Ising model on the Shastry–Sutherland lattice, with J₁, J₂, Y and h

The infinite Shastry–Sutherland lattice has sites (1,−2), (−2,−1), (2,1), (−1,2), repeated with periods (6,0) and (0,6), with metric R² = x² + y². Each site has a spin σ = ±1, and H = Σ J σᵢσⱼ + Σ Y σᵢσⱼσₖσₗ − Σ h σᵢ, counting each pair once, with couplings labelled by symmetry class. Y acts on every image of the square (1,−2), (−2,−1), (2,1), (−1,2) (1/2 per site).

class | R² | example | pairs per site
1 | 8 | (4,−1) to (2,1) | 1/2
2 | 10 | (2,1) to (−1,2) | 2

Bound the ground-state energy per site, E₀, for (J₁, J₂, Y, h) = (4, 3, 1, 6), (5, 1, 1, 8), (5, 2, −1, 2), (3, 2, −1, 1) and (−3, 1, 1, 5).

With spatial averages M = ⟨σ⟩, C = ⟨σᵢσⱼ⟩ and U = ⟨σᵢσⱼσₖσₗ⟩, the energy per site is E = (1/2)J₁C₁ + 2J₂C₂ + (1/2)YU − hM. An inequality that holds in every state of a small cluster can be averaged over all the cluster's symmetry images. That makes it a linear constraint on these moments in any configuration, periodic or not. Below, a, b, c, … are the values on a cluster's sites, in order, and brackets give the classes of their pairs. Each step adds a constraint that the last optimum violates, and minimizes E again. The steps were picked from a wider search, with the final certificate known.

For (4, 3, 1, 6), E = −6M + 2C₁ + 6C₂ + (1/2)U. Term by term, E ≥ −29/2 at the moments (M, C₁, C₂, U) = (1, −1, −1, −1).
On the pair a (2,1), b (−1,2) [in class 2], L₁ = ⟨(1−a)(1−b)⟩ = 1 − 2M + C₂ ≥ 0. It was −2 at the last optimum; now linear programming gives E ≥ −17/2 at (0, −1, −1, −1).
On the triangle a (2,1), b (−1,2), c (1,4) [bc in class 1; ab, ac in 2], ⟨(a+b+c)²⟩ = 3 + 2C₁ + 4C₂ ≥ 1, as the sum is odd, so L₂ = 1 + C₁ + 2C₂ ≥ 0. It was −2; now E ≥ −11/2 at (1/2, −1, 0, −1).
On (4,−1), (2,1) [in class 1], L₃ = ⟨(1−a)(1−b)⟩ = 1 − 2M + C₁ ≥ 0. It was −1; now E ≥ −31/6 at (1/3, −1/3, −1/3, −1).
On the square a (1,−2), b (−2,−1), c (2,1), d (−1,2), add these lines, whose means follow the arrows:
  ab + ac + bd + cd → 4C₂
  2abcd → 2U
Over 2⁴ states the least sum is −2, so L₄ = 1 + 2C₂ + U ≥ 0. It was −2/3; now E ≥ −29/6 at (1/3, −1/3, −1/3, −1/3).
The certificate is E + 29/6 = (7/3)L₁ + (4/3)L₂ + (2/3)L₃ + (1/2)L₄, in which no term is negative. From above, a search of periodic cells suggests σ = −1 only where y ≡ 1, 5 mod 9 (12-site cell). Per cell 4 of 6 and 16 of 24 pairs are antiparallel, which matches the optimum, so E₀ = −29/6.
Relative to the ordering energy (a uniformly random configuration’s energy minus this one’s), 29/6, the gap went 200%, 76%, 14%, 6.9%, 0, and dropping one constraint reopens it to 97% (L₁), 55% (L₂), 14% (L₃) or 6.9% (L₄). For general couplings the multipliers are (2J₂ + h − J₁ − Y)/3 on L₁, (J₁ + 4J₂ − 2Y − h)/6 on L₂, (2J₁ − 4J₂ + 2Y + h)/6 on L₃ and Y/2 on L₄. Varying Y alone, the proof holds for 0 ≤ Y ≤ 5. Above 5 the structure is beaten by σ = −1 only where x − y ≡ 2 mod 3 (4-site cell), with moments (1/2, 0, 0, −1).

For (5, 1, 1, 8), E = −8M + (5/2)C₁ + 2C₂ + (1/2)U. With L₁ to L₄, E ≥ −9/2 at (1/2, 0, 0, −1).
The certificate is E + 9/2 = (3/2)L₁ + (5/2)L₃ + (1/4)L₄ + (1/4)(1 + U). Take σ = −1 only where x − y ≡ 2 mod 3 (4-site cell). Per cell 1 of 2 and 4 of 8 pairs are antiparallel, which matches the optimum, so E₀ = −9/2.
Relative to the ordering energy, 9/2, dropping one constraint reopens the gap to 56% (L₁), 100% (L₃) or 3.7% (L₄). As C₂ = (1/2)L₄ − (1/2)(1 + U), any configuration within ε of E₀ has −2ε ≤ C₂ ≤ 2ε.

For (5, 2, −1, 2), E = −2M + (5/2)C₁ + 4C₂ − (1/2)U. With L₁ to L₄, E ≥ −10/3 at (1/3, −1/3, −1/3, 1).
On a (1,−2), b (−2,−1), c (4,−1), d (2,1), e (−1,2), f (5,2), add:
  −(a + b + c + f) − 2(d + e) → −8M
  2cd → 2C₁
  ac + ad + be + cf + de + df → 6C₂
  ef − bc → 0, in a further class 6, with R² = 36
  −abde → −U
Over 2⁶ states the least sum is −5, so L₅ = 5 − 8M + 2C₁ + 6C₂ − U ≥ 0. It was −4/3; now E ≥ −16/5 at (1/5, −3/5, −1/5, 1).
The certificate is E + 16/5 = (17/10)L₂ + (3/5)L₃ + (1/10)L₅ + (2/5)(1 − U). Take σ = −1 only where 2x − y ≡ 0, 1, 3, 4 mod 10 (20-site cell). Per cell 8 of 10 and 24 of 40 pairs are antiparallel, which matches the optimum, so E₀ = −16/5.
Relative to the ordering energy, 16/5, the gap went 4.2%, 0, and dropping one constraint reopens it to 88% (L₂), 9.4% (L₃) or 4.2% (L₅). For general couplings the multipliers are (3J₁ + 4J₂ − 3h)/10 on L₂, (4J₁ − 8J₂ + h)/10 on L₃, (2J₂ + h − J₁)/10 on L₅ and (J₁ − 2J₂ − 5Y − h)/10 on (1 − U). Varying h alone, the proof holds for 1 ≤ h ≤ 6. Below 1 the structure is beaten by σ = −1 only where x ≡ 1 mod 3 (4-site cell), with moments (0, −1, 0, 1). Above 6 it is beaten by σ = −1 only where y ≡ 1, 5 mod 9 (12-site cell), with moments (1/3, −1/3, −1/3, −1/3).

For (3, 2, −1, 1), E = −M + (3/2)C₁ + 4C₂ − (1/2)U. With L₁ to L₅, E ≥ −3 at (0, 1, −1, 1).
The certificate is E + 3 = (5/4)L₂ + (1/8)L₅ + (3/4)(1 + C₂) + (3/8)(1 − U). Take σ = −1 only where x ≡ 0 mod 2 (4-site cell). Per cell 0 of 2 and 8 of 8 pairs are antiparallel, which matches the optimum, so E₀ = −3.
Relative to the ordering energy, 3, dropping one constraint reopens the gap to 83% (L₂). Dropping just L₅ costs nothing. As C₁ = 1 + L₂ − 2(1 + C₂), and C₁ ≤ 1 always, any configuration within ε of E₀ has 1 − (8/3)ε ≤ C₁ ≤ 1.

For (−3, 1, 1, 5), E = −5M − (3/2)C₁ + 2C₂ + (1/2)U. With L₁ to L₅, E ≥ −5 at (1, 1, 1, −1).
On the sites of L₄, add:
  −(ab + ac + bd + cd) → −4C₂
  2abcd → 2U
Over 2⁴ states the least sum is −2, so L₆ = 1 − 2C₂ + U ≥ 0. It was −2; now E ≥ −9/2 at (1/2, 1, 0, −1).
The certificate is E + 9/2 = (5/2)L₁ + (1/4)L₆ + (3/2)(1 − C₁) + (1/4)(1 + U). Take σ = −1 only where x + y ≡ 3 mod 12 (8-site cell). Per cell 0 of 4 and 8 of 16 pairs are antiparallel, which matches the optimum, so E₀ = −9/2.
Relative to the ordering energy, 9/2, the gap went 11%, 0, and dropping one constraint reopens it to 56% (L₁) or 11% (L₆). The simpler choice of σ = +1 everywhere has moments (1, 1, 1, 1), so the certificate's nonzero term is 1 + U = 2, and it lies (1/4)·2 = 1/2 above the lower bound.

The searches whose results were kept took 0.5 s.